The vorticity at which a superconducting disc nucleates in a non-uniform field

The linearized Ginzburg–Landau operator H = (−i∇ − A)² acts on the continuum disc r < 1, with ∂ψ/∂r = −½ψ at r = 1. The field is B = 4 − 16r², so A_φ = 2r − 4r³. Which angular factor e^(imφ) has the lowest level E, and what is E?

Bounds are rounded outwards (lower ones down, upper ones up). Gaps come from the printed numbers.

The enclosed flux is Φ = 2r² − 4r⁴ quanta, and sector m has the potential (m − Φ)²/r². Since −2 ≤ Φ ≤ 0.25, any m < −2 or m > 1 has a higher potential everywhere than the nearer of those two, and can't be lowest. Put x = r² and write the radial function as r^|m| f(x). For f > 0 obeying the boundary conditions, a sector's lowest level lies within the range of Hf/f (Barta). When its numerator and denominator are expanded in x^j(1 − x)^(n − j), with n the larger degree, Hf/f is a weighted mean of the ratios of their coefficients. Numerical solutions suggest separating the sectors at 3.

m = 0: Hf = −4x f″ − 4f′ + (4x − 16x² + 16x³)f, with f′(1) = −(1/4)f(1).
  f = 5 + x − 4x² + 2x³, f′ = 1 − 8x + 6x²,
  Hf/f = (−4 + 84x − 148x² + 48x³ + 88x⁴ − 96x⁵ + 32x⁶)/(5 + x − 4x² + 2x³).
The ratios are −4/5 ≈ −0.80, 60/31 ≈ 1.94, 212/76 ≈ 2.79, 216/96 ≈ 2.25, 124/67 ≈ 1.85, 28/25 ≈ 1.12, 4/4 ≈ 1.00, all below 3.

m = −2: Hf = −4x f″ − 12f′ + (8 − 12x − 16x² + 16x³)f, with f′(1) = −(5/4)f(1).
  f = 9 − 5x, f′ = −5,
  Hf/f = (132 − 148x − 84x² + 224x³ − 80x⁴)/(9 − 5x).
The ratios are 132/9 ≈ 14.67, 380/31 ≈ 12.26, 264/39 ≈ 6.77, 140/21 ≈ 6.67, 44/4 ≈ 11.00, all above 3.

m = −1: Hf = −4x f″ − 8f′ + (4 − 4x − 16x² + 16x³)f, with f′(1) = −(3/4)f(1).
  f = 7 − 2x − 2x² + x³, f′ = −2 − 4x + 3x²,
  Hf/f = (44 + 12x − 160x² + 156x³ − 4x⁴ − 48x⁵ + 16x⁶)/(7 − 2x − 2x² + x³).
The ratios are 44/7 ≈ 6.29, 276/40 ≈ 6.90, 560/93 ≈ 6.02, 516/113 ≈ 4.57, 284/76 ≈ 3.74, 96/27 ≈ 3.56, 16/4 ≈ 4.00, all above 3.

m = 1: Hf = −4x f″ − 8f′ − (4 − 12x + 16x² − 16x³)f, with f′(1) = −(3/4)f(1).
  f = 10 − 9x + 3x², f′ = −9 + 6x,
  Hf/f = (32 + 84x − 280x² + 340x³ − 192x⁴ + 48x⁵)/(10 − 9x + 3x²).
The ratios are 32/10 ≈ 3.20, 244/41 ≈ 5.95, 376/67 ≈ 5.61, 324/55 ≈ 5.89, 144/23 ≈ 6.26, 32/4 ≈ 8.00, all above 3.

So the ground state has m = 0. Polynomials fitted to flatten Hf/f about the numerical energies, checked exactly, for it and for m = −1, which lies about 3.26 higher:
degree | E ≥ | E ≤ | m = −1 level ≥ | ≤ | E's gap/splitting | seconds
3 | 0.97 | 1.83 | 4.24 | 5.18 | 0.26 | 0.01
4 | 1.400 | 1.482 | 4.61 | 4.80 | 0.025 | 0.01
6 | 1.4420 | 1.4454 | 4.7001 | 4.7053 | 0.0010 | 0.02
8 | 1.443664 | 1.443719 | 4.70265 | 4.70276 | 1.7e-5 | 0.03
11 | 1.44369208 | 1.44369231 | 4.70270800 | 4.70270819 | 7.1e-8 | 0.03

The candidate sectors' lowest levels are about 9.236 (m = −2), 4.703 (m = −1), 1.444 (m = 0) and 5.898 (m = 1).

The lowest sector as B is scaled:
factor | m | lower | upper
0.3 | 0 | 0.9368 | 0.9369
0.55 | 0 | 1.0578 | 1.0579
0.85 | 0 | 1.2922 | 1.2923
1 | 0 | 1.4436 | 1.4437
1.1 | 0 | 1.5565 | 1.5566